Bounds on the magnetization of the extended Hubbard model on a chain with pentagons and four sites per cell at n = 1

Spin-½ electrons move on an infinite one-dimensional lattice with sites A, B, C and D in each cell. Each cell's bonds, with the far end's cell offset in brackets, are of four types:
  α: A–B
  β: A–C, A–C(1)
  γ: A–D
  δ: D–D(1)
Coordination numbers are 4 for A, 1 for B, 2 for C, and 3 for D.

  H = Σ_bonds [−t T_ij + V q_i q_j] + Σ_sites (U/2) q_i²,

with T_ij = Σ_σ (c†_iσ c_jσ + h.c.) and q_i = n_i − 1. Here t = 1, V = 3 and U = 8. There is n = 1 electron per site. Let m be twice the total Sᶻ per site, and e(m) the lowest energy per site at that m. How large can m be in a ground state, with and without a field term −b m?

Bounds are rounded outwards (lower ones down, upper ones up), and the lines' intercepts down; a tiny safety margin can shift even round values. Percentages come from the printed numbers, and the percentage of saturation is rounded up.

Lower bounds come from Anderson's argument. In a symmetry-averaged state equivalent terms have equal means, so one cell of H − μ Σ q_i − 2bSᶻ has the same mean as any cluster operator h with the same total coefficient for each type of term. That mean is at least the lowest level of h over all particle numbers, or the sum of these if several clusters share h. The coefficients are optimized on the sites A0 B0 C0 D0 (I) and D0 A1 D1 D2 (II), and then on D0 A1 B1 C1 D1 C2 D2, there with T_ij and S_i·S_j allowed on further pairs (S_i the spin at i), in 2 s a point. Sites are named by position, so B1 is site B of cell 1. Upper bounds are from matrix-product states of bond dimension up to 56. The gap between the two is given relative to the energy 0.503 that the lowest trial state gains over uncorrelated sites, filled at random so as to minimize just the on-site terms. These have energy 0.

At m = 1/4, with sites numbered from 1 as listed, the coefficients on four sites, at μ = 0 and b = 0.03, round to
  h on I = −T_12 − 2 T_13 − 0.74 T_14 + 4 q_1² + 4 q_2² + 4 q_3² + 0.55 q_4² + 3 q_1 q_2 + 6 q_1 q_3 + 2.77 q_1 q_4 − 0.06 Sᶻ_1 − 0.06 Sᶻ_2 − 0.06 Sᶻ_3 + 0.02 Sᶻ_4.
  h on II = −0.26 T_23 − (T_13 + T_34)/2 + 0.98(q_1² + q_4²)/2 + 2.47 q_3² + 0.23 q_2 q_3 + 3(q_1 q_3 + q_3 q_4)/2 − 0.02(Sᶻ_1 + Sᶻ_4)/2 − 0.06 Sᶻ_3.
With 0, 1, 2, … electrons the lowest levels are about 24.32, 7.76, −1.36, −3.449, −3.452, −3.449, −1.36, 7.76, 24.32 on I; 6.68, 0.81, −0.827, −0.828, −0.828, −0.828, −0.827, 0.81, 6.68 on II. The proved minima give e ≥ [−3.4525 − 0.8278 + 0.03]/4 ≥ −1.063. A separate certificate, not shown, has less rounded coefficients, and its own minima over all particle numbers give −1.062.

At m = 5/6, the coefficients on four sites, at μ = 0 and b = 1.77, round to
  h on I = −T_12 − 2 T_13 − 0.59 T_14 + 4.07 q_1² + 4 q_2² + 4 q_3² − 0.45 q_4² + 3 q_1 q_2 + 6 q_1 q_3 + 1.53 q_1 q_4 − 3.31 Sᶻ_1 − 3.54 Sᶻ_2 − 3.54 Sᶻ_3 − 1.04 Sᶻ_4.
  h on II = −0.41 T_23 − (T_13 + T_34)/2 − 0.07 q_2² + 0.8(q_1² + q_4²)/2 + 3.65 q_3² + 1.47 q_2 q_3 + 3(q_1 q_3 + q_3 q_4)/2 − 0.23 Sᶻ_2 − 0.88(Sᶻ_1 + Sᶻ_4)/2 − 1.62 Sᶻ_3.
The levels are about 22.15, 5.01, −1.52, −5.717, −5.718, −5.717, −1.52, 5.01, 22.15 on I; 8.85, −0.17, −1.21, −1.366, −1.365, −1.366, −1.21, −0.17, 8.85 on II. The proved minima give e ≥ [−5.7180 − 1.3660 + 1.77 × 10/3]/4 = −0.296.

The table's other lower bounds, including all those on 7 sites, come from separate certificates that are not shown. Unless stated otherwise, what follows uses the better lower bound in each row. Full polarization is m = 1. Each certificate holds at every m, as a line of slope b below e(m).
m | lower bound, 4 sites | lower bound, 7 sites | upper bound | gap | the better bound's line
0 | −1.063 | −0.663 | −0.497 | 33% | −0.663
1/4 | −1.062 | −0.663 | −0.503 | 32% | −0.663
1/2 | −0.886 | −0.583 | −0.432 | 30% | −0.986 + 0.805m
2/3 | −0.591 | −0.405 | −0.297 | 21% | −1.215 + 1.214m
3/4 | −0.443 | −0.304 | −0.227 | 15% | −1.215 + 1.214m
5/6 | −0.296 | −0.203 | −0.153 | 9.9% | −1.215 + 1.214m
The fully polarized state is a single product state, with e(1) = 0 exactly.

Without a field, no line may lie above a trial energy at the ground state's m. Here the state with m = 1/4 reaches −0.503, so m ≤ (−0.503 + 1.215)/1.214 ≤ 0.59. That is 59% of saturation at most. By convexity and spin reversal e(0) is the minimum, so full polarization costs at least 0.000 + 0.503 = 0.503 and at most 0.000 + 0.663 = 0.663 per site. To beat the state with m = 5/6, saturation needs b ≥ (0.000 + 0.153)/(1/6) ≥ 0.918.

In a field, m minimizes e − bm. A line a + sm and a trial value Φ of e − bm then require a + (s − b)m ≤ Φ.
  At b = 0.2 the state with m = 1/4 reaches −0.553, so m ≤ (−0.553 + 1.215)/(1.214 − 0.2) ≤ 0.66.
  At b = 0.5 the state with m = 1/2 reaches −0.682, so m ≥ (−0.682 + 0.663)/(0 − 0.5) ≥ 0.03 and m ≤ (−0.682 + 1.215)/(1.214 − 0.5) ≤ 0.75.
  At b = 0.7 the state with m = 1/2 reaches −0.782, so m ≥ (−0.782 + 0.663)/(0 − 0.7) ≥ 0.17 and m ≤ (−0.782 + 1.215)/(1.214 − 0.7) ≤ 0.85.
  At b = 1 the state with m = 1 reaches −1.000, so m ≥ (−1.000 + 0.663)/(0 − 1) ≥ 0.33.

Convexity also brackets the field that holds a given m between chords (lower limits under 0.01 are left out):
  m = 1/4: b ≤ (−0.227 + 0.663)/0.5 ≤ 0.88
  m = 1/2: b ≤ (0.000 + 0.583)/0.5 ≤ 1.17
  m = 2/3: b ≥ (−0.405 + 0.503)/(5/12) ≥ 0.23 and b ≤ (0.000 + 0.405)/(1/3) ≤ 1.22
  m = 3/4: b ≥ (−0.304 + 0.432)/0.25 ≥ 0.51 and b ≤ (0.000 + 0.304)/0.25 ≤ 1.22
  m = 5/6: b ≥ (−0.203 + 0.432)/(1/3) ≥ 0.68 and b ≤ (0.000 + 0.203)/(1/6) ≤ 1.22